H, 10 bohr off the centre of a cavity of radius 20, m = 2: a two-sided bound from Temple's inequality, and the terms that raise the lower bound

An electron moves at distance a from a nucleus A of charge 1, fixed on the z axis at z = −5. Its distance from the point B on that axis at z = 5 is b, and a hard wall confines it to b ≤ 20. E is the lowest level with angular momentum 2 about the z axis. In atomic units
  H = −∇²/2 + V, with V = −1/a.
The task is to bound E from both sides, without a basis set. Proved bounds are rounded outwards at each step, starting from unrounded values. The window and the final percentages come from the printed energies, and a number after “at most” is rounded up.

The configurations are |a − b| ≤ 10 ≤ a + b with b ≤ 20. Let c = (a² + b² − 100)/(2ab), the cosine of the angle between the directions to A and B. The lowest state is unique and has no nodes beyond those that its symmetry forces, so it is χ times a function of a and b, where χ = (x + iy)². As ∇²χ = 0, ∇²(χf) = χΔf, where Δf = ∇²f + 2∇χ·∇f/χ. Then
  |∇a|² = 1, |∇b|² = 1, ∇a·∇b = c, Δa = 6/a, Δb = 6/b.

Let E₁ be the next level among states of this form, or the start of their continuum if there is none. On these states (H − E)(H − E₁) ≥ 0, as no level lies between. For a trial state with mean ⟨H⟩ < E₁ and variance σ² = ⟨H²⟩ − ⟨H⟩², that gives
  ⟨H⟩ − σ²/(E₁ − ⟨H⟩) ≤ E ≤ ⟨H⟩ (Temple's inequality).
E₁ may be replaced by a proved lower bound that is still above ⟨H⟩, but not by a variational estimate, which is too high. So first bound E₁ from below.

Share the kinetic energy between K = −κ∇²/2 − 1/a and L = −η²∇²/2, with κ + η² = 1.
Take K first, without the wall. This is hydrogen-like, with levels −1/(2κn²), and among all states with this angular momentum about the axis there is one with n = 3 below those with n = 4. So its two lowest levels are at least K₀ = −1/(18κ) and K₁ = −1/(32κ).
Now take L. The kinetic energy's levels are η²j²/800, where for the two lowest of this symmetry j is the first zero of the Bessel function of order 5/2 (j² > 33.21) or 7/2 (j² > 48.83). So its two lowest levels are at least L₀ = 0.04151η² and L₁ = 0.06103η².
By Weyl's inequality, E₁ is at least K₁ + L₀ and at least K₀ + L₁. Scan η from 0 to 0.95 in steps of 0.05. Some of the results, including the best, are:
  η | K₁ + L₀ | K₀ + L₁
  0 | −0.0313 | −0.0556
  0.3 | −0.0307 | −0.0556
  0.6 | −0.0339 | −0.0649
  0.9 | −0.1309 | −0.2430
  0.35 | −0.0306 | −0.0559
The best is η = 0.35, which proves E₁ ≥ −0.0306.

So use E₁ ≥ −0.0306. Now take ψ = χwP exp(−S), where w = 400 − b² vanishes on the wall. For any function g,
  H(χg exp(−S)) = χ(Wg + ∇S·∇g − Δg/2) exp(−S), with W = V + ΔS/2 − |∇S|²/2.
The variance is the mean square of Hψ/ψ − ⟨H⟩, the deviation of the local energy. Each round shows how much of it lies in a few regions, but chooses its term by scanning a fixed list of 12 terms for P and 2 for S. A constant in a denominator is tried at two values, and the better is used. Terms are ranked by the lower bound that they give. The best term, one of the next four, the one with the lowest ⟨H⟩ and a few drawn at random are shortlisted and optimized more thoroughly, and the best of them is kept. A large variational calculation, which is no part of the proof, is done first to set the regions and the constants, to measure gains and to judge when to stop.
The tables below are only computed. Those of the shortlists use unrounded values, and leave out near-ties with the best. For each state that is kept, P is optimized again after S is rounded, and ⟨H⟩ and σ² are enclosed by quadrature with rigorous error bounds.

Start with S = 0.28a and P = 1.
Then ⟨H⟩ ≈ −0.047983 and σ² ≤ 7.40×10⁻⁵. Temple's correction is at most 7.40×10⁻⁵/0.0173 ≤ 0.00428, which proves −0.05227 ≤ E ≤ −0.04798.

Round 1. The variance in a few regions, which may overlap, is:
  region | probability | share of σ² | mean deviation there
  a < 5 | 6% | 23% | −0.014
  a > 14 | 9% | 16% | within ±0.0005
  b > 16 | 6% | 39% | −0.015
With all the parameters optimized again for each shortlisted term:
  term | its coefficient | ⟨H⟩ | σ² | lower bound
  b² in P | 0.0029 | −0.0489972 | 2.11×10⁻⁵ | −0.05015
  b² in S | −0.0026 | −0.0490788 | 4.63×10⁻⁶ | −0.049330
  a²b² in P | 0.0000084 | −0.0485010 | 3.25×10⁻⁵ | −0.05032
  b²/(20 + a) in P | 0.076 | −0.0489533 | 2.81×10⁻⁵ | −0.05048
  b⁴ in P | 0.0000077 | −0.0490678 | 7.21×10⁻⁶ | −0.049458
Keep b² in S. Rounded, S = 0.333a − 0.0026b² and P = 1.
Then ⟨H⟩ ≈ −0.0490780 and σ² ≤ 4.65×10⁻⁶. Temple's correction is at most 4.65×10⁻⁶/0.0184 ≤ 2.53×10⁻⁴, which proves −0.049332 ≤ E ≤ −0.049078.

Round 2. The variance in a few regions, which may overlap, is:
  region | probability | share of σ² | mean deviation there
  a < 5 | 8% | 2% | −0.0006
  a > 14 | 6% | 8% | 0.0002
  b > 16 | 9% | 43% | 0.0001
With all the parameters optimized again for each shortlisted term:
  term | its coefficient | ⟨H⟩ | σ² | lower bound
  b⁴ in P | 0.0000018 | −0.0491042 | 1.82×10⁻⁶ | −0.049202
  a⁴ in P | 0.00000058 | −0.0490860 | 4.28×10⁻⁶ | −0.049317
  a²b² in P | 0.00000096 | −0.0490879 | 3.81×10⁻⁶ | −0.049294
  a² in S | −0.00037 | −0.0490848 | 4.35×10⁻⁶ | −0.049320
  a³b² in P | 0.000000037 | −0.0490883 | 3.91×10⁻⁶ | −0.049300
  ab² in P | 0.000026 | −0.0490852 | 3.89×10⁻⁶ | −0.049296
Keep b⁴ in P. Rounded, S = 0.332a − 0.0018b² and P = 1 + 0.0000018b⁴.
Then ⟨H⟩ ≈ −0.04910402 and σ² ≤ 1.83×10⁻⁶. Temple's correction is at most 1.83×10⁻⁶/0.0185 ≤ 9.90×10⁻⁵, which proves −0.0492031 ≤ E ≤ −0.0491040.

Round 3. The variance in a few regions, which may overlap, is:
  region | probability | share of σ² | mean deviation there
  a < 5 | 8% | 8% | 0.0001
  a > 14 | 6% | 19% | within ±0.00005
  b > 16 | 9% | 56% | 0.0007
With all the parameters optimized again for each shortlisted term:
  term | its coefficient | ⟨H⟩ | σ² | lower bound
  a in P | 0.026 | −0.0490997 | 1.63×10⁻⁶ | −0.049188
  ab² in P | −0.000053 | −0.0491043 | 1.07×10⁻⁶ | −0.049162
  a³b² in P | −0.000000039 | −0.0491015 | 1.67×10⁻⁶ | −0.049192
  b²/(5 + a) in P | 0.0035 | −0.0491077 | 1.61×10⁻⁶ | −0.049195
  a² in S | 0.00035 | −0.0490961 | 1.85×10⁻⁶ | −0.049196
Keep ab² in P, although b²/(5 + a) in P gives a lower ⟨H⟩. Rounded, S = 0.327a − 0.002b² and P = 1 + 0.0000028b⁴ − 0.000055ab².
Then ⟨H⟩ ≈ −0.04910472 and σ² ≤ 1.07×10⁻⁶. Temple's correction is at most 1.07×10⁻⁶/0.0185 ≤ 5.79×10⁻⁵, which proves −0.0491627 ≤ E ≤ −0.0491047.

Round 4. The variance in a few regions, which may overlap, is:
  region | probability | share of σ² | mean deviation there
  a < 5 | 8% | 1% | −0.00013
  a > 14 | 6% | 45% | −0.0019
  b > 16 | 9% | 55% | 0.0001
With all the parameters optimized again for each shortlisted term:
  term | its coefficient | ⟨H⟩ | σ² | lower bound
  ab⁴ in P | no gain (meaning under about 1% of what is left to gain)
  a⁴ in P | 0.00000087 | −0.04911532 | 6.91×10⁻⁷ | −0.0491527
  a³ in P | 0.000028 | −0.04911804 | 5.85×10⁻⁷ | −0.0491496
Keep a³ in P. Rounded, S = 0.325a − 0.0021b² and P = 1 + 0.0000031b⁴ − 0.00009ab² + 0.00003a³.
Then ⟨H⟩ ≈ −0.04911819 and σ² ≤ 5.89×10⁻⁷. Temple's correction is at most 5.89×10⁻⁷/0.0185 ≤ 3.19×10⁻⁵, which proves −0.0491501 ≤ E ≤ −0.0491181.

Round 5. The variance in a few regions, which may overlap, is:
  region | probability | share of σ² | mean deviation there
  a < 5 | 8% | 6% | −0.00018
  a > 14 | 6% | 20% | −0.0001
  b > 16 | 9% | 75% | 0.0001
With all the parameters optimized again for each shortlisted term:
  term | its coefficient | ⟨H⟩ | σ² | lower bound
  a³b² in P | −0.000000014 | −0.04911810 | 5.72×10⁻⁷ | −0.0491490
  b² in P | −0.00091 | −0.04911876 | 4.51×10⁻⁷ | −0.0491431
  a² in P | no gain
  b²/(20 + a) in P | −0.028 | −0.04911941 | 3.31×10⁻⁷ | −0.0491373
Keep b²/(20 + a) in P. Rounded, S = 0.328a − 0.0035b² and P = 1 + 0.00000286b⁴ − 0.000104ab² + 0.000033a³ − 0.028b²/(20 + a).
Then ⟨H⟩ ≈ −0.04911948 and σ² ≤ 3.39×10⁻⁷. Temple's correction is at most 3.39×10⁻⁷/0.0185 ≤ 1.84×10⁻⁵, which proves −0.0491379 ≤ E ≤ −0.0491194.

Round 6. The variance in a few regions, which may overlap, is:
  region | probability | share of σ² | mean deviation there
  a < 5 | 8% | 4% | −0.00010
  a > 14 | 7% | 34% | within ±0.00005
  b > 16 | 9% | 73% | −0.0003
With all the parameters optimized again for each shortlisted term:
  term | its coefficient | ⟨H⟩ | σ² | lower bound
  b²/(5 + a) in P | −0.0023 | −0.04911953 | 3.09×10⁻⁷ | −0.0491362
  a in P | 0.035 | −0.04912014 | 1.81×10⁻⁷ | −0.0491299
  a³b² in P | −0.000000014 | −0.04911894 | 3.18×10⁻⁷ | −0.0491361
  ab⁴ in P | −0.000000048 | −0.04911835 | 2.10×10⁻⁷ | −0.0491297
  b² in P | 0.0021 | −0.04911867 | 2.60×10⁻⁷ | −0.0491327
Keep ab⁴ in P, although a in P gives a lower ⟨H⟩. Rounded, S = 0.3295a − 0.0037b² and P = 1 + 0.0000037b⁴ − 0.000106ab² + 0.000043a³ − 0.036b²/(20 + a) − 0.0000000473ab⁴.
Then ⟨H⟩ ≈ −0.04911814 and σ² ≤ 2.17×10⁻⁷. Temple's correction is at most 2.17×10⁻⁷/0.0185 ≤ 1.18×10⁻⁵, which proves −0.0491300 ≤ E ≤ −0.0491181.

Round 7. The variance in a few regions, which may overlap, is:
  region | probability | share of σ² | mean deviation there
  a < 5 | 8% | 1% | 0.00006
  a > 14 | 7% | 48% | 0.0007
  b > 16 | 9% | 52% | −0.0001
With all the parameters optimized again for each shortlisted term:
  term | its coefficient | ⟨H⟩ | σ² | lower bound
  a²b² in P | 0.0000036 | −0.049120515 | 5.56×10⁻⁸ | −0.04912352
  1/(20 + a) in P | −3.7 | −0.049119482 | 1.54×10⁻⁷ | −0.04912777
  a³b² in P | 0.000000048 | −0.049120203 | 8.43×10⁻⁸ | −0.04912476
  b² in P | −0.00097 | −0.049118474 | 2.03×10⁻⁷ | −0.04912942
  a² in S | 0.00046 | −0.049119780 | 1.33×10⁻⁷ | −0.04912694
Keep a²b² in P. Rounded, S = 0.3283a − 0.0042b² and P = 1 + 0.00000484b⁴ − 0.0001346ab² + 0.0000136a³ − 0.046b²/(20 + a) − 0.000000149ab⁴ + 0.00000368a²b².
Then ⟨H⟩ ≈ −0.049120489 and σ² ≤ 5.66×10⁻⁸. Temple's correction is at most 5.66×10⁻⁸/0.0185 ≤ 3.06×10⁻⁶, which proves −0.04912355 ≤ E ≤ −0.04912048.
Only seven rounds were planned, so stop here.

The window is 3.1×10⁻⁶ wide. The large variational calculation gives E ≈ −0.04912075 and E₁ ≤ −0.017 (computed). So 91% of the window lies below E, and a better bound on E₁ could cut Temple's correction by at most 43%.